Blume–Capel model on the edge-centred cubic lattice, with J₁, J₂, h and D

The infinite edge-centred cubic lattice consists of the integer points (x, y, z) with no odd coordinate (type A) or one (type B), with metric R² = x² + y² + z². Each site has a spin S = 0 or ±1, and H = Σ J SᵢSⱼ + Σ D Sᵢ² − Σ h Sᵢ, counting each pair once, with couplings labelled by symmetry class.

class | R² | example | pairs per site
1 | 1 | (0,0,0) to (1,0,0), A–B | 3/2
2 | 2 | (1,0,0) to (0,1,0), B–B | 3

Bound the ground-state energy per site, E₀, for (J₁, J₂, h, D) = (12, 5, 61, 11), (12, 10, 30, 21) and (3, 1, 1, 3).

With spatial averages M = ⟨S⟩, Q = ⟨S²⟩ and C = ⟨SᵢSⱼ⟩, the energy per site is E = (3/2)J₁C₁ + 3J₂C₂ − (1/4)hM_A − (3/4)hM_B + (1/4)DQ_A + (3/4)DQ_B. An inequality that holds in every state of a small cluster can be averaged over all the cluster's symmetry images. That makes it a linear constraint on these moments in any configuration, periodic or not. Below, a, b, c, … are the values on a cluster's sites, in order, and brackets give the classes of their pairs. Each step adds a constraint that the last optimum violates, and minimizes E again. The steps were picked from a wider search, with the final certificate known.

For (12, 5, 61, 11), E = −(61/4)M_A − (183/4)M_B + (11/4)Q_A + (33/4)Q_B + 18C₁ + 15C₂. Term by term, E ≥ −94 at the moments (M_A, M_B, Q_A, Q_B, C₁, C₂) = (1, 1, 0, 0, −1, −1).
On the site a (1,0,0) [type B], the integer N = a has ⟨N⟩ = M_B and ⟨N²⟩ = Q_B, so N(N−1) ≥ 0 gives L₁ = −M_B + Q_B ≥ 0. It was −1 at the last optimum; now linear programming gives E ≥ −343/4 at (1, 1, 0, 1, −1, −1).
On (0,0,0) [type A], (a)(a−1) ≥ 0 gives L₂ = −M_A + Q_A ≥ 0. It was −1; now E ≥ −83 at (1, 1, 1, 1, −1, −1).
On (1,0,0), (0,1,0) [types BB; in class 2], (a+b−1)(a+b−2) ≥ 0 gives L₃ = 1 − 3M_B + Q_B + C₂ ≥ 0. It was −2; now E ≥ −53 at (1, 1, 1, 1, −1, 1).
On (0,0,0), (1,0,0) [types AB; in class 1], (a+b)(a+b−1) ≥ 0 gives L₄ = −M_A − M_B + Q_A + Q_B + 2C₁ ≥ 0. It was −2; now E ≥ −81/2 at (1, 1/3, 1, 1, −1/3, −1).
On the sites of L₄, (a+b−1)(a+b−2) ≥ 0 gives L₅ = 2 − 3M_A − 3M_B + Q_A + Q_B + 2C₁ ≥ 0. It was −2/3; now E ≥ −461/12 at (2/3, 1/3, 1, 1, −1/2, −1).
On the sites of L₃, (a+b)(a+b−1) ≥ 0 gives L₆ = −M_B + Q_B + C₂ ≥ 0. It was −1/3; now E ≥ −36 at (1/2, 1/2, 1, 1, −1/2, −1/2).
On the sites of L₃, −a − b + ab ≥ −1 in all 3² states, so L₇ = 1 − 2M_B + C₂ ≥ 0. It was −1/2; now E ≥ −115/4 at (0, 1, 1, 1, −1/2, 1).
On the sites of L₄, −a − b + ab ≥ −1 in all 3² states, so L₈ = 1 − M_A − M_B + C₁ ≥ 0. It was −1/2; now E ≥ −25 at (1/2, 1/2, 1/2, 1/2, 0, 0).
On the right triangle a (0,0,0), b (1,0,0), c (0,1,0) [types ABB; ab, ac in class 1; bc in 2], (a+b+c−1)(a+b+c−2) ≥ 0 gives L₉ = 2 − 3M_A − 6M_B + Q_A + 2Q_B + 4C₁ + 2C₂ ≥ 0. It was −1; now E ≥ −45/2 at (0, 1, 0, 1, 0, 1).
The certificate is E + 45/2 = (11/4)L₁ + (19/2)L₇ + 7L₈ + (11/4)L₉ + (1/2)(1 − M_B), in which no term is negative. From above, a search of periodic cells suggests S = −1 on type A and S = +1 on type B. Per cell SᵢSⱼ sums to −6 over 6 and 12 over 12 pairs, and the moments are (−1, 1, 1, 1, −1, 1), so E₀ = −45/2.
Relative to the ordering energy (a uniformly random configuration’s energy minus this one’s), 22/3 + 45/2 = 179/6, the gap went 240%, 212%, 203%, 102%, 60%, 53%, 45%, 21%, 8.4%, 0, and dropping one constraint reopens it to 10% (L₇), 7.8% (L₈) or 8.4% (L₉). Dropping just L₁ costs nothing. In this structure (0,0,0) and its periodic copies can each change at no cost, and no two share a term, so the residual entropy is at least (1/4) ln 2 per site.

For (12, 10, 30, 21), E = −(15/2)M_A − (45/2)M_B + (21/4)Q_A + (63/4)Q_B + 18C₁ + 30C₂. With L₁ to L₉, E ≥ −207/8 at (−1/2, 0, 1/2, 1, −1, −1).
On (1,0,0), (0,1,0), (0,0,1) [types BBB; all pairs in class 2], (a+b+c)(a+b+c−1) ≥ 0 gives L₁₀ = −M_B + Q_B + 2C₂ ≥ 0. It was −1; now E ≥ −12 at (1, −1, 1, 1, −1, −1).
On the sites of L₃, (a+b)(a+b+1) ≥ 0 gives L₁₁ = M_B + Q_B + C₂ ≥ 0. It was −1, but (1/3, −1/3, 1, 1, −1, −2/3) still reaches −12.
On the tetrahedron a (0,0,0), b (1,0,0), c (0,1,0), d (0,0,1) [types ABBB; ab, ac, ad in 1; bc, bd, cd in 2], N = a+b+c+d has ⟨N⟩ = M_A + 3M_B and ⟨N²⟩ = Q_A + 3Q_B + 6C₁ + 6C₂, so N(N−1) ≥ 0 gives L₁₂ = −M_A − 3M_B + Q_A + 3Q_B + 6C₁ + 6C₂ ≥ 0. It was −16/3; now E ≥ −27/8 at (0, 1/2, 0, 1/2, 0, 0).
On the sites of L₁₂, N = a+b+c+d has ⟨N⟩ = M_A + 3M_B and ⟨N²⟩ = Q_A + 3Q_B + 6C₁ + 6C₂, so (N−1)(N−2) ≥ 0 gives L₁₃ = 2 − 3M_A − 9M_B + Q_A + 3Q_B + 6C₁ + 6C₂ ≥ 0. It was −1; now E ≥ −9/4 at (1, 0, 1, 0, 0, 0).
The certificate is E + 9/4 = (3/4)L₁ + (9/4)L₂ + 6L₁₀ + (15/8)L₁₂ + (9/8)L₁₃. Take S = +1 where z ≡ 1 mod 2; otherwise S = 0 (4-site cell). Per cell SᵢSⱼ sums to 0 over 6 and 0 over 12 pairs, and the moments are (0, 1/3, 0, 1/3, 0, 0), so E₀ = −9/4.
Relative to the ordering energy, 14 + 9/4 = 65/4, the gap went 145%, 60%, 60%, 6.9%, 0, and dropping one constraint reopens it to 11% (L₂), 32% (L₁₀), 46% (L₁₂) or 6.9% (L₁₃). Dropping just L₁ costs nothing.

For (3, 1, 1, 3), E = −(1/4)M_A − (3/4)M_B + (3/4)Q_A + (9/4)Q_B + (9/2)C₁ + 3C₂. With L₁ to L₁₃, E ≥ −2 at (−1, −1/2, 1/2, 0, −1, 1/2).
On the sites of L₄, (a+b)(a+b+1) ≥ 0 gives L₁₄ = M_A + M_B + Q_A + Q_B + 2C₁ ≥ 0. It was −3; now E ≥ −1 at (1, −1, 1, 1, −1, 0).
On the tetrahedron a (0,0,0), b (1,0,0), c (0,1,0), d (0,0,1) [types ABBB], add these lines, whose means follow the arrows:
  2a² → 2Q_A
  b² + c² + d² → 3Q_B
  3(ab + ac + ad) → 9C₁
  2(bc + bd + cd) → 6C₂
Over 3⁴ states the least sum is 0, so L₁₅ = 2Q_A + 3Q_B + 9C₁ + 6C₂ ≥ 0. It was −4; now E ≥ −3/10 at (1/5, 0, 1, 0, −2/5, 4/15).
On the sites of L₄, b² + ab ≥ 0 in all 3² states, so L₁₆ = Q_B + C₁ ≥ 0. It was −2/5; now E ≥ 0 at (1, −1/3, 1, 1/3, −1/3, 0).
The certificate is E = (1/4)L₁₂ + (1/4)L₁₅ + (3/4)L₁₆. Take S = 0 everywhere. Per cell SᵢSⱼ sums to 0 over 6 and 0 over 12 pairs, and the moments are (0, 0, 0, 0, 0, 0), so E₀ = 0.
Relative to the ordering energy, 2, the gap went 100%, 50%, 15%, 0, and dropping one constraint reopens it to 12% (L₁₂), 50% (L₁₅) or 15% (L₁₆).

The searches whose results were kept took 0.4 s.